Ising model on the double hcp lattice, with J₁, J₁′, J₁″, J₂ and h

The infinite double hcp lattice has sites (0,0,0), (0,0,2) of type A and (0,1,−1), (1,0,1) of type B, repeated with periods (1,1,0), (−1,2,0) and (0,0,4), with metric R² = x² + xy + y² + 2z². Each site has a spin σ = ±1, and H = Σ J σᵢσⱼ − Σ h σᵢ, counting each pair once, with couplings labelled by symmetry class.

class | R² | example | pairs per site
1 | 3 | (0,0,0) to (1,0,1), A–B | 3
1′ | 3 | (0,0,0) to (1,1,0), A–A | 3/2
1″ | 3 | (1,0,1) to (0,2,1), B–B | 3/2
2 | 6 | (0,0,0) to (0,2,1), A–B | 3

Bound the ground-state energy per site, E₀, for (J₁, J₁′, J₁″, J₂, h) = (5, −2, 4, 1, 43), (3, −3, 1, −2, 11), (8, 8, 7, 1, 18) and (8, 8, 7, 4, 34).

With spatial averages M = ⟨σ⟩ and C = ⟨σᵢσⱼ⟩, the energy per site is E = 3J₁C₁ + (3/2)J₁′C₁′ + (3/2)J₁″C₁″ + 3J₂C₂ − (1/2)hM_A − (1/2)hM_B. An inequality that holds in every state of a small cluster can be averaged over all the cluster's symmetry images. That makes it a linear constraint on these moments in any configuration, periodic or not. Below, a, b, c, … are the values on a cluster's sites, in order, and brackets give the classes of their pairs. Each step adds a constraint that the last optimum violates, and minimizes E again. The steps were picked from a wider search, with the final certificate known.

For (5, −2, 4, 1, 43), E = −(43/2)M_A − (43/2)M_B + 15C₁ − 3C₁′ + 6C₁″ + 3C₂. Term by term, E ≥ −70 at the moments (M_A, M_B, C₁, C₁′, C₁″, C₂) = (1, 1, −1, 1, −1, −1).
On the pair a (0,0,0), b (1,0,1) [types AB; in class 1], L₁ = ⟨(1−a)(1−b)⟩ = 1 − M_A − M_B + C₁ ≥ 0. It was −2 at the last optimum; now linear programming gives E ≥ −40 at (1, 1, 1, 1, −1, −1).
On (1,0,1), (0,2,1) [types BB; in class 1″], L₂ = ⟨(1−a)(1−b)⟩ = 1 − 2M_B + C₁″ ≥ 0. It was −2; now E ≥ −67/2 at (1, 0, 0, 1, −1, −1).
On (0,0,0), (0,2,1) [types AB; in class 2], L₃ = ⟨(1−a)(1−b)⟩ = 1 − M_A − M_B + C₂ ≥ 0. It was −1; now E ≥ −61/2 at (1, 0, 0, 1, −1, 0).
On the equilateral triangle a (1,0,1), b (2,1,1), c (0,2,1) [types BBB; all pairs in class 1″], ⟨(a+b+c)²⟩ = 3 + 6C₁″ ≥ 1, as the sum is odd, so L₄ = 1 + 3C₁″ ≥ 0. It was −2; now E ≥ −83/3 at (1, 1/3, 1/3, 1, −1/3, 1/3).
The certificate is E + 83/3 = 15L₁ + (7/4)L₂ + 3L₃ + (17/12)L₄ + (7/2)(1 − M_A) + 3(1 − C₁′), in which no term is negative. From above, a search of periodic cells suggests σ = −1 only where 2y + 3z ≡ 1 mod 6 (12-site cell). Per cell 12 of 36, 0 of 18, 12 of 18 and 12 of 36 pairs are antiparallel, which matches the optimum, so E₀ = −83/3.
Relative to the ordering energy (a uniformly random configuration’s energy minus this one’s), 83/3, the gap went 153%, 45%, 21%, 10%, 0, and dropping one constraint reopens it to 88% (L₁), 8.4% (L₂), 14% (L₃) or 10% (L₄). For general couplings the multipliers are 3J₁ on L₁, (h − 6J₁ − 6J₂)/4 on L₂, 3J₂ on L₃, (6J₁ + 6J₁″ + 6J₂ − h)/12 on L₄, (h − 6J₁ − 6J₂)/2 on (1 − M_A) and −3J₁′/2 on (1 − C₁′). Varying h alone, the proof holds for 36 ≤ h ≤ 60. Below 36 the structure is beaten by σ = −1 only where 2x + 3z ≡ 1, 3 mod 6 (12-site cell), with moments (1, −1/3, −1/3, 1, −1/3, −1/3). Above 60 it is beaten by σ = +1 everywhere, with moments (1, 1, 1, 1, 1, 1).

For (3, −3, 1, −2, 11), E = −(11/2)M_A − (11/2)M_B + 9C₁ − (9/2)C₁′ + (3/2)C₁″ − 6C₂. With L₁ to L₄, E ≥ −20 at (1, −1, −1, 1, −1/3, 1).
On the sites of L₃, L₅ = ⟨(1−a)(1+b)⟩ = 1 − M_A + M_B − C₂ ≥ 0. It was −2, but (0, 0, −1, 1, −1/3, 1) still reaches −20.
On (0,0,0), (1,1,0), (0,2,1) [types AAB; bc in class 1; ab in 1′; ac in 2], (b+c−a)² ≥ 1 gives L₆ = 1 + C₁ − C₁′ − C₂ ≥ 0. It was −2; now E ≥ −35/3 at (1/3, 1/3, −1/3, −1/3, −1/3, 1).
On the regular tetrahedron a (0,0,0), b (0,−1,1), c (1,0,1), d (−1,1,1) [types ABBB; ab, ac, ad in 1; bc, bd, cd in 1″], ⟨(a+b+c+d−1)²⟩ = 5 − 2M_A − 6M_B + 6C₁ + 6C₁″ ≥ 1, so L₇ = 2 − M_A − 3M_B + 3C₁ + 3C₁″ ≥ 0. It was −4/3; now E ≥ −23/2 at (1/2, 1/2, 0, 0, 0, 1).
The certificate is E + 23/2 = (33/8)L₁ + (9/8)L₂ + (5/4)L₅ + (9/2)L₆ + (1/8)L₇ + (1/4)(1 − C₂). Take σ = −1 only at (0,0,0), (0,2,1), (0,0,2), (2,0,3), with periods (2,2,0), (−2,4,0), (0,0,4) (16-site cell). Per cell 24 of 48, 12 of 24, 12 of 24 and 0 of 48 pairs are antiparallel, which matches the optimum, so E₀ = −23/2.
Relative to the ordering energy, 23/2, the gap went 74%, 74%, 1.4%, 0, and dropping one constraint reopens it to 48% (L₁), 13% (L₂), 7.2% (L₅), 65% (L₆) or 1.4% (L₇). As C₁′ = (1/4)L₁ − (3/4)L₂ − (1/2)L₅ − L₆ + (1/4)L₇ + (3/2)(1 − C₂), any configuration within ε of E₀ has −(2/3)ε ≤ C₁′ ≤ 6ε.

For (8, 8, 7, 1, 18), E = −9M_A − 9M_B + 24C₁ + 12C₁′ + (21/2)C₁″ + 3C₂. With L₁ to L₇, E ≥ −85/2 at (1, −1, −1, −1, −1/3, −1).
On (0,0,0), (1,1,0) [types AA; in class 1′], L₈ = ⟨(1−a)(1−b)⟩ = 1 − 2M_A + C₁′ ≥ 0. It was −2; now E ≥ −73/2 at (0, −2/3, −1, −1, −1/3, −1).
On (0,0,0), (1,1,0), (1,0,1) [types AAB; ac, bc in 1; ab in 1′], (a+b+c)² ≥ 1 gives L₉ = 1 + 2C₁ + C₁′ ≥ 0. It was −2; now E ≥ −41/2 at (0, 1/3, 0, −1, −1/3, −2/3).
On the regular tetrahedron a (2,−1,0), b (0,0,0), c (1,1,0), d (1,0,1) [types AAAB; ad, bd, cd in 1; ab, ac, bc in 1′], ⟨(a+b+c+d−1)²⟩ = 5 − 6M_A − 2M_B + 6C₁ + 6C₁′ ≥ 1, so L₁₀ = 2 − 3M_A − M_B + 3C₁ + 3C₁′ ≥ 0. It was −4/3; now E ≥ −37/2 at (1, −1, −1, 1, −1/3, −1).
On (0,0,0), (0,−1,1), (1,0,1) [types ABB; ab, ac in 1; bc in 1″], (a+b+c)² ≥ 1 gives L₁₁ = 1 + 2C₁ + C₁″ ≥ 0. It was −4/3, but (0, 0, −1/3, −1/3, −1/3, −1) still reaches −37/2.
On a (0,0,0), b (1,1,0), c (−1,2,0), d (1,0,1), e (0,2,1) [types AAABB; ad, bd, be, ce in 1; ab, ac, bc in 1′; de in 1″; ae, cd in 2], ⟨(a+b+c+d+e)²⟩ = 5 + 8C₁ + 6C₁′ + 2C₁″ + 4C₂ ≥ 1, so L₁₂ = 2 + 4C₁ + 3C₁′ + C₁″ + 2C₂ ≥ 0. It was −8/3; now E ≥ −29/2 at (0, 0, −1/3, −1/3, −1/3, 1/3).
The certificate is E + 29/2 = (1/4)L₄ + (9/4)L₇ + (3/4)L₉ + (9/4)L₁₀ + (3/2)L₁₁ + (3/2)L₁₂. Take σ = −1 only where y + 2z ≡ 0, 1 mod 4 (16-site cell). Per cell 32 of 48, 16 of 24, 16 of 24 and 16 of 48 pairs are antiparallel, which matches the optimum, so E₀ = −29/2.
Relative to the ordering energy, 29/2, the gap went 193%, 152%, 41%, 28%, 28%, 0, and dropping one constraint reopens it to 3.4% (L₄), 18% (L₇), 2.3% (L₉), 14% (L₁₀), 6.9% (L₁₁) or 28% (L₁₂). The simpler choice of σ = −1 only where x + y ≡ 0 mod 2 (8-site cell) has moments (0, 0, −1/3, −1/3, −1/3, 1), so the certificate's nonzero term is L₁₂ = 4/3, and it lies (3/2)·(4/3) = 2 above the lower bound.

For (8, 8, 7, 4, 34), E = −17M_A − 17M_B + 24C₁ + 12C₁′ + (21/2)C₁″ + 12C₂. With L₁ to L₁₂, E ≥ −497/22 at (7/11, −2/11, −4/11, 3/11, −3/11, −6/11).
On (0,0,0), (1,0,1), (0,2,1) [types ABB; ab in 1; bc in 1″; ac in 2], (a+b+c)² ≥ 1 gives L₁₃ = 1 + C₁ + C₁″ + C₂ ≥ 0. It was −2/11; now E ≥ −45/2 at (1/2, 0, −1/2, 1/3, 0, −1/2).
On the sites of L₁₂, ⟨(a+b+c+d+e−2)²⟩ = 9 − 12M_A − 8M_B + 8C₁ + 6C₁′ + 2C₁″ + 4C₂ ≥ 1, so L₁₄ = 4 − 6M_A − 4M_B + 4C₁ + 3C₁′ + C₁″ + 2C₂ ≥ 0. It was −1; now E ≥ −207/10 at (1/5, 1/5, −3/5, 7/15, 1/5, −3/5).
On the regular octahedron a (0,0,0), b (1,1,0), c (−1,2,0), d (1,0,1), e (−1,1,1), f (0,2,1) [types AAABBB; ad, ae, bd, bf, ce, cf in 1; ab, ac, bc in 1′; de, df, ef in 1″; af, be, cd in 2], ⟨(a+b+c+d+e+f−1)²⟩ = 7 − 6M_A − 6M_B + 12C₁ + 6C₁′ + 6C₁″ + 6C₂ ≥ 1, so L₁₅ = 1 − M_A − M_B + 2C₁ + C₁′ + C₁″ + C₂ ≥ 0. It was −8/15; now E ≥ −101/6 at (−1/3, 1, −1/3, −1/3, 1, −1/3).
The certificate is E + 101/6 = (7/3)L₁ + (5/6)L₂ + (13/6)L₃ + (2/3)L₁₀ + (1/6)L₁₄ + (19/2)L₁₅. Take σ = −1 only where 4x + 3z ≡ 0, 2, 4, 10 mod 12 (12-site cell). Per cell 24 of 36, 12 of 18, 0 of 18 and 24 of 36 pairs are antiparallel, which matches the optimum, so E₀ = −101/6.
Relative to the ordering energy, 101/6, the gap went 34%, 34%, 23%, 0, and dropping one constraint reopens it to 5.7% (L₁), 0.57% (L₂), 4.0% (L₃), 0.99% (L₁₄) or 23% (L₁₅). Dropping just L₁₀ costs nothing. For general couplings the multipliers are (30J₁ − 12J₁′ − 18J₁″ − 6J₂ + h)/12 on L₁, (6J₁′ + h − 6J₁ − 6J₂)/12 on L₂, (6J₁ + 12J₁′ − 36J₁″ + 42J₂ − h)/12 on L₃, (6J₁ + 12J₁′ − 18J₁″ + 6J₂ − h)/12 on L₁₀, (9J₁″ + h − 6J₁ − 3J₁′ − 6J₂)/6 on L₁₄ and (6J₁ + 6J₂ − h)/4 on L₁₅. Varying h alone, the proof holds for 33 ≤ h ≤ 42.

The searches whose results were kept took 1 s.